Casimir bounds for Mn₆ as a doubly bridged pair of triangles

All 6 sites are Mn²⁺ (s = 5/2). H = Σ J Sᵢ·Sⱼ over 8 bonds (model values, cm⁻¹):
J = 4 on 2–5, 3–4
J = 1 on 1–2, 1–3, 2–3, 4–5, 4–6, 5–6
Bound E₀, the lowest of its 46,656 energies, by splitting H into solvable pieces.

Bounds are rounded outwards (lower ones down, upper ones up). Gaps, the slack and its shares come from the printed numbers.

If H is a sum of pieces, E₀ is at least the sum of their lowest eigenvalues. S(A) sums the spins on the sites A, so S(A)² = Σ s(s+1) + 2Σ Sᵢ·Sⱼ. Two such spins of sizes a and b, coupled to c (written a ⊗ b → c), have S(A)·S(B) = [c(c+1) − a(a+1) − b(b+1)]/2. Images are under the 4 symmetries generated by (2 3)(4 5) and (1 6)(2 4)(3 5).

Minimizing each bond, E₀ ≥ −6×(5/2)×(5/2 + 1) − 2×4×(5/2)×(5/2 + 1) = −122.5. That would need S₂·S(1,3,5) = −3×8.75 = −26.25, below its minimum −21.25.

A star is a site with some of its neighbours. A linear program shares the couplings among stars:
  S₂·S(1,5) ≥ −(5/2)×(5 + 1) = −15; likewise S₃·S(1,4), S₄·S(3,6) and S₅·S(2,6)
  0.5 S₂·S(3,5) ≥ −0.5×(5/2)×(5 + 1) = −7.5; likewise S₃·S(2,4), S₄·S(3,5) and S₅·S(2,4)
  S₂·S₅ ≥ −(5/2)×(5/2 + 1) = −8.75; likewise S₃·S₄
Pairs in several pieces get their full J: 2×0.5 = 1 on 2–3; 3×1 + 2×0.5 = 4 on 2–5 (and pairs equivalent by symmetry). So E₀ ≥ −4×15 − 4×7.5 − 2×8.75 = −107.5. No weights do better: ⟨Sᵢ·Sⱼ⟩ = −6.25 on 1–2, 1–3, 2–3, 4–5, 4–6, 5–6; −8.75 on 2–5, 3–4 obeys all such inequalities at this energy. But it makes S(1,2,3)² = 26.25 + 2×(−3×6.25) = −11.25, below its minimum 0.75.

Adding triangles:
  0.5 S(1,2,3)² ≥ 0.5×(1/2)×(3/2) = 0.375; likewise S(4,5,6)²
  4 S₂·S₅ ≥ −4×(5/2)×(5/2 + 1) = −35; likewise S₃·S₄
Subtract the squares' s(s+1) terms, 3×8.75 = 26.25. So E₀ ≥ 2×0.375 − 2×35 − 26.25 = −95.5. Bicliques such as S(2,4)·S(3,5) gain nothing.

S(A)², S(B)² and S(A)·S(B) commute, so mixed pieces are solvable too, bonded or not:
  (11/16) S₂·S(1,3,5) + (5/32) S(1,3,5)² is least at 5/2 ⊗ 11/2 → 3: (11/16)×(−65/4) + (5/32)×(143/4) = −715/128 [4 images]
  −(5/8) S(2,5)·S(3,4) + (21/16) S(2,5)² + (21/16) S(3,4)² is least at 0 ⊗ 0 → 0: −(5/8)×0 + (21/16)×0 + (21/16)×0 = 0
  −(5/16) S₁·S(4,5) + (1/8) S(4,5)² is least at 5/2 ⊗ 3 → 11/2: −(5/16)×(15/2) + (1/8)×12 = −27/32 [2 images]
Pairs in several pieces get their full J: 11/16 + 5/16 = 1 on 1–2; 5/16 − 5/16 = 0 on 1–4; 2×11/16 + 1/4 − 5/8 = 1 on 2–3; 2×5/16 − 5/8 = 0 on 2–4; 21/8 + 2×11/16 = 4 on 2–5 (and pairs equivalent by symmetry). Subtract the squares' s(s+1) terms, (61/8)×(35/4) = 2135/32. So E₀ ≥ −4×715/128 − 2×27/32 − 2135/32 = −363/4.

Any state's mean energy bounds E₀ from above. A collinear state with 2, 4 down frustrates 1–3, 5–6 and gives −2×25 − 4×6.25 + 2×6.25 = −62.5. In a coupled state Sᵢ acts as gᵢS(A) (projection theorem), with g = 1 at first. Joining A to B adds the energy K times the product S(A)·S(B), where K = Σ J gᵢgⱼ over the bonds between them:
  Align S(1,4) to 5: g = 1/2.
  Align S(3,6) to 5: g = 1/2.
  S₂ with S₅, 5/2 ⊗ 5/2 → 0: product (0 − 8.75 − 8.75)/2 = −8.75, K = 4, energy −35.
  S(1,4) with S(3,6), 5 ⊗ 5 → 0: product (0 − 30 − 30)/2 = −30, K = 2×1×(1/2)×(1/2) + 4×(1/2)×(1/2) = 1.5, energy −45.
So E₀ ≤ −35 − 45 = −80, with S = 0.

method | certified E₀ | relative gap to −85.525
8 bonds | ≥ −122.500 | 43%
+ 18 stars | ≥ −107.500 | 26%
+ 2 triangles | ≥ −95.500 | 12%
+ 1 biclique | ≥ −95.500 | 12%
7 pieces as above | ≥ −90.750 | 6.1%
best mixed pieces found (<0.1 s) | ≥ −90.736 | 6.1%
SDP, ⟨O†O⟩ ≥ 0 for O linear in the spins (6 moments, <0.1 s) | ≥ −96.251 | 13%
SDP, O quadratic (45 moments, <0.1 s) | ≥ −86.565 | 1.2%
collinear | ≤ −62.500 | 27%
coupled | ≤ −80.000 | 6.5%
diagonalization (blocks ≤ 609, 0.5 s) | −85.526 to −85.525 | 0

Uncertified ⟨Sᵢ·Sⱼ⟩, averaged over images, in the ground state (coupled state in brackets): −4.19 (−3.75) on 1–2, −1.44 (0.00) on 2–3, −8.23 (−8.13) on 2–5. The last split's slack, −85.525 + 90.75 = 5.225, divides among its pieces by how far their means in that state (from unrounded correlations) exceed their minima:
piece | mean | minimum | share with images
−0.625 S(2,5)·S(3,4) + 1.3125 S(2,5)² + 1.3125 S(3,4)² | 2.8 | 0 | 54%
0.6875 S₂·S(1,3,5) + (5/32) S(1,3,5)² | −5.143 | −715/128 | 34%
−0.3125 S₁·S(4,5) + 0.125 S(4,5)² | −0.51 | −27/32 | 13%
Rounding makes the shares total 101%.

Diagonalization finds S = 0 for the ground state. It puts other total spins, led by 1, above −85.041, so at least 0.484 cm⁻¹ higher.